Weighted cluster bounds for the Hubbard model on a chain with triangles, four-rings and five sites per cell at n = 1

Spin-½ electrons move on an infinite one-dimensional lattice with sites A, B, C, D and E in each cell. Each cell's bonds, with the far end's cell offset in brackets, are of four types:
  α: A–C, B–D
  β: C–D
  γ: C–E, D–E
  δ: C–D(1), D–C(1)
Coordination numbers are 1 for A and B, 5 for C and D, and 2 for E.

  H = −Σ_bonds t T_ij + Σ_sites U d_i,

with T_ij = Σ_σ (c†_iσ c_jσ + h.c.), n_i = n_i↑ + n_i↓ and d_i = n_i↑ n_i↓. Here t = 1 and U = 10. There is n = 1 electron per site, and e is the ground-state energy per site. How well do clusters of 2 to 8 sites, and stars, bound e from below?

Bounds are rounded outwards (lower ones down, upper ones up), and levels are rounded down unless marked “about”. Unless stated otherwise, gaps and percentages come from the printed numbers.

Single bonds. Sharing each site's terms equally among its bonds writes H − μ Σ n_i, with μ = 5, as a sum of two-site operators h.
  α, 2 per cell (1 = A, 2 = C): h = −T_12 + 10 d_1 + 2 d_2 − 5 n_1 − n_2. With N = 0 to 4 electrons the lowest levels are 0, −3 − √5 ≥ −5.2361, −3 − √13 ≥ −6.6056, −3 − √5 ≥ −5.2361 and 0.
  β, 1 per cell (1 = C, 2 = D): h = −T_12 + 2(d_1 + d_2) − (n_1 + n_2). The levels are 0, −2, −1 − √5 ≥ −3.2361, −2 and 0.
  γ, 2 per cell (1 = C, 2 = E): h = −T_12 + 2 d_1 + 5 d_2 − n_1 − 2.5 n_2. The levels are 0, −3, −1.75 − 0.25√113 ≥ −4.4076, −3 and 0.
  δ, 2 per cell (1 = C, 2 = D): the same h as β.
A cell has ⟨Σ n_i⟩ = 5, so e ≥ [2 × (−6.6056) − 3.2361 + 2 × (−4.4076) + 2 × (−3.2361) + 5 × 5]/5 ≥ −1.3470.

Stars. Give each site its own terms, with μ = 5, and half of each of its bonds. Its neighbours then enter through a single orbital 2, with hopping ½√(Σt²).
  A and B: Σt² = 1², so h = −0.5 T_12 + 10 d_1 − 5 n_1, with lowest levels 0, −2.5 − 0.5√26 ≥ −5.0496, −2.5 − 0.5√29 ≥ −5.1926, −2.5 − 0.5√26 ≥ −5.0496 and 0 for N = 0 to 4.
  C and D: Σt² = 5 × 1², so h = −√1.25 T_12 + 10 d_1 − 5 n_1, with lowest levels 0, −2.5 − 0.5√30 ≥ −5.2387, −2.5 − 1.5√5 ≥ −5.8542, −2.5 − 0.5√30 ≥ −5.2387 and 0 for N = 0 to 4.
  E: Σt² = 2 × 1², so h = −√0.5 T_12 + 10 d_1 − 5 n_1, with lowest levels 0, −2.5 − 1.5√3 ≥ −5.0981, −2.5 − 0.5√33 ≥ −5.3723, −2.5 − 1.5√3 ≥ −5.0981 and 0 for N = 0 to 4.
So e ≥ [2 × (−5.1926) + 2 × (−5.8542) − 5.3723 + 5 × 5]/5 ≥ −0.4932.

Upper bounds come from trial states. Uncorrelated sites, filled at random so as to minimize just the on-site terms, have energy 0. A Hartree–Fock state in a doubled cell (local spins up to 0.49, hardly any net spin) gives e ≤ −0.2433. Matrix-product states of bond dimension 16, 40 and 100 give e ≤ −0.2863, −0.2957 and −0.2978. A gap is the distance from a lower bound to −0.2978, relative to the energy 0.2978 gained over the uncorrelated sites.

Anderson's clusters. Averaging a ground state over the lattice's symmetries keeps its energy and gives equivalent terms equal means. The equivalent sites are A ~ B and C ~ D. So if a cluster operator h has the same total coefficient, for each type of term, as one cell of H − μ Σ n_i, then 5e − 5μ = ⟨h⟩, which is at least the lowest level λ of h over all sectors of particle number and Sᶻ. Each bound has its own best μ, and a cluster's means refer to a mixture of the lowest states of h with the right density. Several clusters (I, II, …) may share h, and then their λ add. In equal sharing, each of them counts once for every symmetric copy that it has per cell. The table gives the lower bound on e when each total is shared equally, and when the shares are optimized. Sites are named by position, so B1 is site B of cell 1.
row | sites | shape | bonds | largest sector | equal weights | optimized | gap | seconds
(a) | C0 D0 E0; A0 C0 D1 | triangle; path | 1β 2γ; 1α 1δ | 9 | −0.7170 | −0.6828 | 129% | <0.1
(b) | A0 C0 D0 E0; C0 D0 E0 C1 | triangle, one dangling site; triangle, one dangling site | 1α 1β 2γ; 1β 2γ 1δ | 36 | −0.8289 | −0.6551 | 120% | 0.2
(c) | A0 C0 D0 E0 C1 | triangle, two dangling sites | 1α 1β 2γ 1δ | 100 | −0.6801 | −0.6461 | 117% | 0.1
(d) | A0 C0 D0 E0 D1 | triangle, two dangling sites | 1α 1β 2γ 1δ | 100 | −0.5987 | −0.4590 | 54% | 0.1
(e) | A0 C0 D0 E0 C1 D1 | triangle, 4-ring, one dangling site | 1α 2β 2γ 2δ | 400 | −0.5162 | −0.4401 | 48% | 0.5
(f) | C0 B1 C1 D1 E1 C2 | triangle, three dangling sites | 1α 1β 2γ 2δ | 400 | −0.5025 | −0.3481 | 17% | 0.3
(g) | A0 C0 D0 E0 C1 D1 E1 | two triangles, 4-ring, one dangling site | 1α 2β 4γ 2δ | 1225 | −0.5086 | −0.4340 | 46% | 2
(h) | C0 A1 B1 C1 D1 E1 C2 | triangle, four dangling sites | 2α 1β 2γ 2δ | 1225 | −0.4742 | −0.3467 | 16% | 1
(i) | A0 B0 C0 D0 E0 C1 D1 E1 | two triangles, 4-ring, two dangling sites | 2α 2β 4γ 2δ | 4900 | −0.4433 | −0.4224 | 42% | 8
With equal weights (b) and (g) each lose to some smaller cluster. Optimized, (e) with 6 sites beats every equal-weight row. At equal size, optimized (f) beats (e) and (h) beats (g) despite having fewer bonds.

Number the sites as listed, from 1. Row (a) has bonds β 12, γ 13 23 in I and α 12, δ 23 in II. Its optimized weights, at μ = 4.3, round to
  h on I = −T_12 − 2(T_13 + T_23)/2 + 6.64(d_1 + d_2)/2 + 10 d_3 − 4.97(n_1 + n_2)/2 − 4.3 n_3.
  h on II = −2 T_12 − 2 T_23 + 20 d_1 + 11.65 d_2 + 1.71 d_3 − 8.6 n_1 − 4.2 n_2 + 0.57 n_3.
With 0, 1, 2, … electrons the lowest levels are about 0.00, −5.36, −9.27, −10.452, −9.76, −7.92, −1.90 on I; 0.00, −9.43, −14.461, −14.461, −11.58, −3.40, 8.90 on II. The proved minima give e ≥ [−10.4522 − 14.4615 + 4.3 × 5]/5 ≥ −0.6828.

Row (e) has bonds α 12, β 23 56, γ 24 34, δ 26 35. Its optimized weights, at μ = 4.95, round to
  h = −2 T_12 − 0.81 T_23 − 0.19 T_56 − 1.44 T_24 − 0.56 T_34 − 1.76 T_26 − 0.24 T_35 + 20 d_1 + 16.82 d_2 + 1.98 d_3 − 0.09 d_5 + 1.29 d_6 + 10 d_4 − 9.9 n_1 − 8.41 n_2 − 1.03 n_3 + 0.06 n_5 − 0.52 n_6 − 4.95 n_4.
The levels are about 0.00, −11.54, −20.14, −24.98, −26.17, −26.958, −26.953, −26.949, −26.07, −24.68, −19.78, −11.14, 0.50. The proved minimum gives e ≥ [−26.9583 + 4.95 × 5]/5 ≥ −0.4417. A separate certificate, not shown, has less rounded coefficients, and its own minimum over all particle numbers gives −0.4401.

Row (f) has bonds α 24, β 34, γ 35 45, δ 14 46. Its optimized weights, at μ = 5.01, round to
  h = −2 T_24 − T_34 − 0.5 T_35 − 1.5 T_45 − 2(T_14 + T_46)/2 + 20 d_2 + 0.74(d_1 + d_6)/2 + 0.72 d_3 + 18.54 d_4 + 10 d_5 − 10.02 n_2 − 0.19(n_1 + n_6)/2 − 0.57 n_3 − 9.26 n_4 − 5.01 n_5.
The levels are about 0.00, −11.94, −20.92, −25.82, −26.46, −26.744, −26.791, −26.66, −26.41, −25.78, −20.93, −12.01, −0.10. The proved minimum gives e ≥ [−26.7911 + 5.01 × 5]/5 ≥ −0.3483. A separate certificate with less rounded coefficients gives −0.3481.

Row (h) has bonds α 24 35, β 45, γ 46 56, δ 15 57. In its certificate, at μ = 4.98, h is the sum over rows of the coefficient times the average of the operators.
operators | equal share | mean at equal shares (uncertified) | optimized coefficient, rounded
T_ij on α bonds, total −2:
  T_24 | 1/2 | 0.79 | −0.04
  T_35 | 1/2 | 0.49 | −1.96
T_ij on γ bonds, total −2:
  T_46 | 1/2 | 0.54 | −0.52
  T_56 | 1/2 | 0.39 | −1.48
d_i on A and B, total 20:
  d_2 | 1/2 | 0.03 | 0.1
  d_3 | 1/2 | 0.02 | 19.9
d_i on C and D, total 20:
  d_1, d_7 | 1/2 | 0.04 | 0.63
  d_4 | 1/4 | 0.05 | 1.01
  d_5 | 1/4 | 0.10 | 18.36
n_i on A and B, total −9.96:
  n_2 | 1/2 | 1.00 | −0.1
  n_3 | 1/2 | 1.00 | −9.86
n_i on C and D, total −9.96:
  n_1, n_7 | 1/2 | 1.00 | −0.09
  n_4 | 1/4 | 0.99 | −0.69
  n_5 | 1/4 | 1.00 | −9.18
The terms that leave no choice add −T_45 − 2(T_15 + T_57)/2 + 10 d_6 − 4.98 n_6.
The levels are about 0.00, −11.78, −20.66, −25.54, −26.28, −26.52, −26.627, −26.633, −26.631, −26.40, −26.14, −25.44, −20.57, −11.66, 0.20. The proved minimum gives e ≥ [−26.6333 + 4.98 × 5]/5 ≥ −0.3467. Equal weights let ⟨T_24⟩ exceed ⟨T_35⟩ by 0.30, and the optimum brings both to about 0.50.

Reweighting (h) gains 0.1275, or 72% of its gap at equal weights. By the unrounded bounds of separate runs, reweighting only d_i gives 10% of that gain, only T_ij gives 7% and only n_i gives under 1%. Reweighting all but d_i gives 7%, all but T_ij gives 62% and all but n_i gives 25%.

The gap 0.0489 of (h) splits among the terms of H by the difference of their uncertified means:
term | coefficient per site | mean in the bound | in the best trial state | part of the gap
T_ij on α bonds | −0.4 | 0.50288 | 0.60021 | −0.0389
T_ij on β bonds | −0.2 | 0.38752 | 0.18892 | 0.0397
T_ij on γ bonds | −0.4 | 0.40341 | 0.40810 | −0.0019
T_ij on δ bonds | −0.4 | 0.60220 | 0.33587 | 0.1065
d_i on A and B | 4 | 0.01412 | 0.01579 | 0.0067
d_i on C and D | 4 | 0.05856 | 0.04434 | −0.0569
d_i on E | 2 | 0.02176 | 0.01855 | −0.0064
These approximate parts add up to 0.0488.

Result: −0.3467 ≤ e ≤ −0.2978, a gap of 16%. The lower bound comes from row (h), as worked above. The best mean-field energy found, −0.2433, is too high by 0.0545 to 0.1034.